Bazley's matrices for the lowest Dᵒ state of two particles of masses 3/2 and 1 around a charge 6

In the continuum, with a fixed nucleus, in units of 1/6 bohr and 36 hartree,
H = p₁²/3 + p₂²/2 − 1/r₁ − 1/r₂ + 1/(6r₁₂).
Bound E, the bottom of the spectrum with L = 2 and odd parity.

Final and intermediate bounds are rounded outwards (lower ones down, upper ones up), with their coefficients rounded in the safe direction. Gaps come from the printed bounds.

1. No repulsion. The lowest Dᵒ levels Eₖ are −35/144 (2p3d), −7/32 (2p4d), −5/24 (3d2p) and −83/400 (2p5d), with the continuum at −3/16, so E ≥ −0.24306. The radial functions, before normalizing, are
2p of particle 1: r·e^(−3r/4); 3d of particle 1: r²e^(−r/2); 3d of particle 2: r²e^(−r/3); 4d of particle 2: (12r² − r³)e^(−r/4); 2p of particle 2: r·e^(−r/2).

2. The matrix B of r₁₂. With x < y the two radii, r₁₂'s Legendre series contains (x²/(3y) + y)P₀, (x³/(5y²) − x)P₁, (x⁴/(7y³) − x²/(3y))P₂ and (x⁵/(9y⁴) − x³/(5y²))P₃. Call the radial integrals Dₖ. For example, particle 1's 2p cloud, spherically averaged, lies at a mean distance r + 40/(9r) − (40/(9r) + 10/3 + r + r²/8)e^(−3r/2) from a point at radius r.
B₁₁ = D₀ − D₂/5 ≈ 11.0706, with D₀ ≈ 10.9913, D₂ ≈ −0.3967
B₁₂ = D₀ − D₂/5 ≈ −3.24933, with D₀ ≈ −3.263361, D₂ ≈ −0.070177
B₂₂ = D₀ − D₂/5 ≈ 21.3243, with D₀ ≈ 21.27644, D₂ ≈ −0.23923
B₁₃ = D₁/5 − 3D₃/35 ≈ −0.331374, with D₁ ≈ −1.706595, D₃ ≈ −0.116023
B₂₃ = D₁/5 − 3D₃/35 ≈ −0.150019, with D₁ ≈ −0.776302, D₃ ≈ −0.061149
B₃₃ = D₀ − D₂/5 ≈ 8.71406, with D₀ = 3289/384, D₂ = −143/192

3. Projecting the repulsion. On any span of these states, 1/(6r₁₂) ≥ B⁻¹/6 by Cauchy–Schwarz, while states outside it keep at least the next bare level. With 2p3d alone, B₁₁ ≤ 11.071 gives E ≥ min(−35/144 + 1/(6·11.071), −7/32) ≥ −0.22801.
For more states, let M = 6B + diag(1/(Eₖ − e)). By Sylvester's law of inertia, the projected operator has as many levels below e as there are Eₖ < e, less the number of M's negative pivots. Each M below comes from the rounded B, and its pivots have the same signs with the exact B.
With 2p4d added, at e = −0.22764, above one bare level, M ≈ [1.5541, −19.49598; −19.49598, 240.4317] has pivots 1.55, −4.14. So E ≥ −0.22764.
With 3d2p added, at e = −0.22763, above one bare level, M ≈ [1.5961, −19.49598, −1.988244; −19.49598, 240.5584, −0.900114; −1.988244, −0.900114, 104.10678] has pivots 1.60, 2.42, −161. So E ≥ −0.22763.
Likewise, at e = −0.21024, above two bare levels, M ≈ [35.9502, −19.49598, −1.988244; −19.49598, 10.4370, −0.900114; −1.988244, −0.900114, 576.75988] has pivots 36.0, −0.14, 605, so the second Dᵒ level is at least −0.21024.

4. A trial state. Couple the orbitals r·e^(−8r) (p) and r²e^(−3r) (d), which have ⟨p²⟩ = 64 and 9, and ⟨1/r⟩ = 4 and 1.
The first has the potential 1/r − (1/r + 12 + 64r + 512r²/3)e^(−16r), which over the second's radial density 388.8r⁶e^(−6r) gives F⁰ ≈ 1 − 0.0004115 − 0.0013467 − 0.0022854 − 0.0022161 = 0.9937403. Slater's other integral is F² ≈ 0.1687175, and 1/r₁₂ gives F⁰ − F²/5 ≈ 0.959997.
Multiplying the exponents by t gives ⟨H⟩ ≤ 25.83334t² − 4.840000t, whose minimum at t ≈ 0.09368 proves E ≤ −0.22669.

Result: −0.22763 ≤ E ≤ −0.22669. Relative to the trial energy's rise above step 1, 0.01637, the gaps are 8.1% (one state), 5.8% (two states) and 5.7% (three states). Removing the outer particle within this sector takes between 1.410 and 1.445 hartrees.

Second case. With a fixed nucleus, in units of 1/10 bohr and 100 hartree,
H = p₁²/3 + p₂²/2 − 1/r₁ − 1/r₂ + 1/(10r₁₂).

1. No repulsion. The lowest Dᵒ levels Eₖ are −35/144 (2p3d), −7/32 (2p4d), −5/24 (3d2p) and −83/400 (2p5d), with the continuum at −3/16, so E ≥ −0.243056. The radial functions, before normalizing, are
2p of particle 1: r·e^(−3r/4); 3d of particle 1: r²e^(−r/2); 3d of particle 2: r²e^(−r/3); 4d of particle 2: (12r² − r³)e^(−r/4); 2p of particle 2: r·e^(−r/2).

2. The matrix B of r₁₂. With x < y the two radii, r₁₂'s Legendre series contains (x²/(3y) + y)P₀, (x³/(5y²) − x)P₁, (x⁴/(7y³) − x²/(3y))P₂ and (x⁵/(9y⁴) − x³/(5y²))P₃. Call the radial integrals Dₖ. For example, particle 1's 2p cloud, spherically averaged, lies at a mean distance r + 40/(9r) − (40/(9r) + 10/3 + r + r²/8)e^(−3r/2) from a point at radius r.
B₁₁ = D₀ − D₂/5 ≈ 11.07065, with D₀ ≈ 10.991305, D₂ ≈ −0.396723
B₁₂ = D₀ − D₂/5 ≈ −3.249325, with D₀ ≈ −3.2633607, D₂ ≈ −0.0701774
B₂₂ = D₀ − D₂/5 ≈ 21.32428, with D₀ ≈ 21.276438, D₂ ≈ −0.239225
B₁₃ = D₁/5 − 3D₃/35 ≈ −0.3313743, with D₁ ≈ −1.7065955, D₃ ≈ −0.1160225
B₂₃ = D₁/5 − 3D₃/35 ≈ −0.1500190, with D₁ ≈ −0.7763017, D₃ ≈ −0.0611486
B₃₃ = D₀ − D₂/5 ≈ 8.714063, with D₀ = 3289/384, D₂ = −143/192

3. Projecting the repulsion. On any span of these states, 1/(10r₁₂) ≥ B⁻¹/10 by Cauchy–Schwarz, while states outside it keep at least the next bare level. With 2p3d alone, B₁₁ ≤ 11.071 gives E ≥ min(−35/144 + 1/(10·11.071), −7/32) ≥ −0.234023.
For more states, let M = 10B + diag(1/(Eₖ − e)).
With 2p4d added, at e = −0.233705, above one bare level, M ≈ [3.76098, −32.493250; −32.493250, 280.11007] has pivots 3.76, −0.62. So E ≥ −0.233705.
With 3d2p added, at e = −0.233697, above one bare level, M ≈ [3.85240, −32.493250, −3.3137430; −32.493250, 280.14586, −1.5001900; −3.3137430, −1.5001900, 126.567106] has pivots 3.85, 6.08, −18.9. So E ≥ −0.233697.
Likewise, at e = −0.213736, above two bare levels, M ≈ [76.59957, −32.493250, −3.3137430; −32.493250, 13.80124, −1.5001900; −3.3137430, −1.5001900, 272.234411] has pivots 76.6, 0.018, −204, so the second Dᵒ level is at least −0.213736.

4. A trial state. Couple the orbitals r·e^(−5r) (p) and r²e^(−2r) (d), which have ⟨p²⟩ = 25 and 4, and ⟨1/r⟩ = 5/2 and 2/3.
The first has the potential 1/r − (1/r + 15/2 + 25r + 125r²/3)e^(−10r), which over the second's radial density (1024r⁶/45)e^(−4r) gives F⁰ ≈ 2/3 − 0.000363 − 0.001166 − 0.001943 − 0.001850 ≈ 0.661345. Slater's other integral is F² ≈ 0.123711, and 1/r₁₂ gives F⁰ − F²/5 ≈ 0.636603.
Multiplying the exponents by t gives ⟨H⟩ ≤ 10.33334t² − 3.103006t, whose minimum at t ≈ 0.1501 proves E ≤ −0.232950.

Result: −0.233697 ≤ E ≤ −0.232950. Relative to the trial energy's rise above step 1, 0.010106, the gaps are 10.6% (one state), 7.5% (two states) and 7.4% (three states). Removing the outer particle within this sector takes between 4.545 and 4.620 hartrees.

Third case. With a fixed nucleus, in units of 1/20 bohr and 400 hartree,
H = p₁²/3 + p₂²/2 − 1/r₁ − 1/r₂ + 1/(20r₁₂).

1. No repulsion. As in the last case.

2. The matrix B of r₁₂. With x < y the two radii, r₁₂'s Legendre series contains (x²/(3y) + y)P₀, (x³/(5y²) − x)P₁, (x⁴/(7y³) − x²/(3y))P₂ and (x⁵/(9y⁴) − x³/(5y²))P₃. Call the radial integrals Dₖ. For example, particle 1's 2p cloud, spherically averaged, lies at a mean distance r + 40/(9r) − (40/(9r) + 10/3 + r + r²/8)e^(−3r/2) from a point at radius r.
B₁₁ = D₀ − D₂/5 ≈ 11.0706, with D₀ ≈ 10.9913, D₂ ≈ −0.3967
B₁₂ = D₀ − D₂/5 ≈ −3.24933, with D₀ ≈ −3.263361, D₂ ≈ −0.070177
B₂₂ = D₀ − D₂/5 ≈ 21.3243, with D₀ ≈ 21.27644, D₂ ≈ −0.23923
B₁₃ = D₁/5 − 3D₃/35 ≈ −0.331374, with D₁ ≈ −1.706595, D₃ ≈ −0.116023
B₂₃ = D₁/5 − 3D₃/35 ≈ −0.150019, with D₁ ≈ −0.776302, D₃ ≈ −0.061149
B₃₃ = D₀ − D₂/5 ≈ 8.71406, with D₀ = 3289/384, D₂ = −143/192

3. Projecting the repulsion. On any span of these states, 1/(20r₁₂) ≥ B⁻¹/20 by Cauchy–Schwarz, while states outside it keep at least the next bare level. With 2p3d alone, B₁₁ ≤ 11.071 gives E ≥ min(−35/144 + 1/(20·11.071), −7/32) ≥ −0.238540.
For more states, let M = 20B + diag(1/(Eₖ − e)).
With 2p4d added, at e = −0.238352, above one bare level, M ≈ [8.8069, −64.98660; −64.98660, 477.5012] has pivots 8.81, −2.04. So E ≥ −0.238352.
With 3d2p added, at e = −0.238347, above one bare level, M ≈ [9.0326, −64.98660, −6.627480; −64.98660, 477.5142, −3.000380; −6.627480, −3.000380, 207.59936] has pivots 9.03, 9.96, −55.3. So E ≥ −0.238347.
Likewise, at e = −0.216272, above two bare levels, M ≈ [184.0757, −64.98660, −6.627480; −64.98660, 22.9347, −3.000380; −6.627480, −3.000380, 300.24694] has pivots 184, −0.0084, 3715, so the second Dᵒ level is at least −0.216272.

4. A trial state. Couple the orbitals r·e^(−7r) (p) and r²e^(−3r) (d), which have ⟨p²⟩ = 49 and 9, and ⟨1/r⟩ = 7/2 and 1.
The first has the potential 1/r − (1/r + 21/2 + 49r + 343r²/3)e^(−14r), which over the second's radial density 388.8r⁶e^(−6r) gives F⁰ ≈ 1 − 0.000729 − 0.002296 − 0.003751 − 0.003501 = 0.989723. Slater's other integral is F² = 0.204529185, and 1/r₁₂ gives F⁰ − F²/5 ≈ 0.948817.
Multiplying the exponents by t gives ⟨H⟩ ≤ 20.83334t² − 4.452559t, whose minimum at t ≈ 0.1069 proves E ≤ −0.237903.

Result: −0.238347 ≤ E ≤ −0.237903. Relative to the trial energy's rise above step 1, 0.005153, the gaps are 12.4% (one state), 8.7% (two states) and 8.6% (three states). Removing the outer particle within this sector takes between 20.16 and 20.34 hartrees.